Bounds on the charge dispersion of a superconducting island with Josephson energy 4 cos φ − 4 cos 2φ

A superconducting island has H = 4(n − g)² + V in units of its charging energy e²/2C, with V = 4 cos φ − 4 cos 2φ. The phase φ has period 2π, and n = −i d/dφ counts Cooper pairs, with no cut-off. The offset charge is g. V has a local minimum of −8.00 at φ = π; a local minimum of 0 at φ = 0; local maxima of 4.50 at φ ≈ ±1.32. Bound the charge dispersion, Δ, which is the ground energy at g = ½ minus that at g = 0.

Bounds, including derived ones, are rounded outwards (lower ones down, upper ones up). The relative width of Δ's interval comes from the printed numbers.

Gauging g away makes ψ periodic at g = 0 and antiperiodic at g = ½. Let E₀ be the lowest periodic level, and E₊ and E₋ the lowest even and odd antiperiodic ones, so that Δ = min(E₊, E₋) − E₀. In z = cos φ, V = −8z² + 4z + 4. Each of these states has the sign of a known function G, so μₜ = ∫zᵗ Gψ dφ are moments of a positive measure (Handy and Bessis). Write (H − E)Gh = GR, with primes for d/dz. Then ∫GRψ = 0 for h = zᵗ is their recursion, and their Hankel minors are nonnegative.
For E₀, with G = 1 and μ₀ = 1:
  R = (4z² − 4)h″ + 4zh′ + (−8z² + 4z + 4 − E)h
  −8μₜ₊₂ + 4μₜ₊₁ + [4(t² + 1) − E]μₜ − 4t(t − 1)μₜ₋₂ = 0
  μ₂ = 0.5 − 0.125E + 0.5μ₁
  μ₃ = (4 − E + 20μ₁ − 2Eμ₁)/16
  μ₄ = (24 − 26E + E² + 120μ₁ − 8Eμ₁)/64
  μ₂ − μ₁² = 0.5 − 0.125E + 0.5μ₁ − μ₁² ≥ 0
For E₊, with G = cos(φ/2) and μ₀ = 1:
  R = (4z² − 4)h″ + (8z − 4)h′ + (−8z² + 4z + 5 − E)h
  −8μₜ₊₂ + 4μₜ₊₁ + [(4t² + 4t + 5) − E]μₜ − 4tμₜ₋₁ − 4t(t − 1)μₜ₋₂ = 0
  μ₂ = 0.625 − 0.125E + 0.5μ₁
  μ₃ = (−3 − E + 30μ₁ − 2Eμ₁)/16
  μ₄ = (75 − 36E + E² + 112μ₁ − 8Eμ₁)/64
  μ₂ − μ₁² = 0.625 − 0.125E + 0.5μ₁ − μ₁² ≥ 0
For E₋, with G = sin(φ/2) and μ₀ = 1:
  R = (4z² − 4)h″ + (8z + 4)h′ + (−8z² + 4z + 5 − E)h
  −8μₜ₊₂ + 4μₜ₊₁ + [(4t² + 4t + 5) − E]μₜ + 4tμₜ₋₁ − 4t(t − 1)μₜ₋₂ = 0
  μ₂ = 0.625 − 0.125E + 0.5μ₁
  μ₃ = (13 − E + 30μ₁ − 2Eμ₁)/16
  μ₄ = (107 − 36E + E² + 240μ₁ − 8Eμ₁)/64
  μ₂ − μ₁² = 0.625 − 0.125E + 0.5μ₁ − μ₁² ≥ 0

An h with R > 0 contradicts this, and so excludes E. For G = 1 and E = −2.709,
  h = z⁶ − 4z⁵ + 13.5z⁴ − 39z³ + 88.8z² − 126.9z + 105.9
  h′ = 6z⁵ − 20z⁴ + 54z³ − 117z² + 177.6z − 126.9
  h″ = 30z⁴ − 80z³ + 162z² − 234z + 177.6
  R = −8z⁸ + 36z⁷ + 26.709z⁶ − 60.836z⁵ − 31.8285z⁴ + 24.749z³ + 13.7592z² + 0.6279z + 0.0831
R is positive for −1 < z < 1, with minimum 0.024 at z ≈ −0.600. As h > 0 too, the local energy E + R/h exceeds E, and E₀ > −2.709 (Barta).
For G = 1 and E = −2.703,
  h = −z⁶ + 4z⁵ − 13.5z⁴ + 38.8z³ − 88.3z² + 126.7z − 105.2
  h′ = −6z⁵ + 20z⁴ − 54z³ + 116.4z² − 176.6z + 126.7
  h″ = −30z⁴ + 80z³ − 162z² + 232.8z − 176.6
  R = 8z⁸ − 36z⁷ − 26.703z⁶ + 62.412z⁵ + 27.1095z⁴ − 29.9236z³ − 8.2749z² + 4.0701z + 1.2444
R is positive for −1 < z < 1, with minimum 0.080 at z ≈ −0.917. Here h < 0, so the local energy E + R/h is below E, and E₀ < −2.703.
For G = sin(φ/2) and E = −2.656,
  h = z⁶ − 4z⁵ + 15z⁴ − 46z³ + 123z² − 191.4z + 228.6
  h′ = 6z⁵ − 20z⁴ + 60z³ − 138z² + 246z − 191.4
  h″ = 30z⁴ − 80z³ + 180z² − 276z + 246
  R = −8z⁸ + 36z⁷ + 39.656z⁶ − 58.624z⁵ − 53.16z⁴ + 23.024z³ + 27.288z² + 5.8416z + 0.5616
R is positive for −1 < z < 1. Also h > 0, so E₋ > −2.656.
For G = sin(φ/2) and E = −2.6525,
  h = −z⁶ + 4z⁵ − 15z⁴ + 46z³ − 122.4z² + 191.6z − 227.8
  h′ = −6z⁵ + 20z⁴ − 60z³ + 138z² − 244.8z + 191.6
  h″ = −30z⁴ + 80z³ − 180z² + 276z − 244.8
  R = 8z⁸ − 36z⁷ − 39.6525z⁶ + 58.61z⁵ + 48.4125z⁴ − 22.385z³ − 13.466z² + 4.619z + 2.3605
R is positive for −1 < z < 1, with minimum 0.31 at z ≈ −0.435. Here h < 0, so the local energy E + R/h is below E, and E₋ < −2.6525.
Together these prove 0.047 < E₋ − E₀ < 0.0565. The table has the best bounds found as more moments are used, each with an exactly checked h. Diagonalization guides the search for E.

moments up to | E₀ | E₊ | E₋ | Δ | seconds
z⁴ | [−4.1, 0.1] | [1.7, 3.01] | [−3.4, −1.2] | ≤ 2.9 | 0.05
z⁶ | [−2.80, −2.61] | [2.787, 2.825] | [−2.684, −2.615] | ≤ 0.185 | 0.06
z⁸ | [−2.7078, −2.7039] | [2.81201, 2.81279] | [−2.65476, −2.6536] | [0.04914, 0.05420] | 0.07
z¹⁰ | [−2.705851, −2.705810] | [2.8124632, 2.8124713] | [−2.6542737, −2.654263] | [0.0515363, 0.0515880] | 0.08

The last interval for Δ has a width of 0.0010 times its midpoint. At g = ½ the ground state is odd about φ = 0 in this gauge, and the first excitation energy lies in [5.4667262, 5.4667450].

The same method gives Δ as the capacitance is scaled, with V and the unit of energy kept.

factor | Δ
0.5 | [0.51316, 0.51338]
1 | [0.0515363, 0.0515880]
2 | [0.00158814, 0.00158895]
3 | [0.0001058470, 0.0001058485]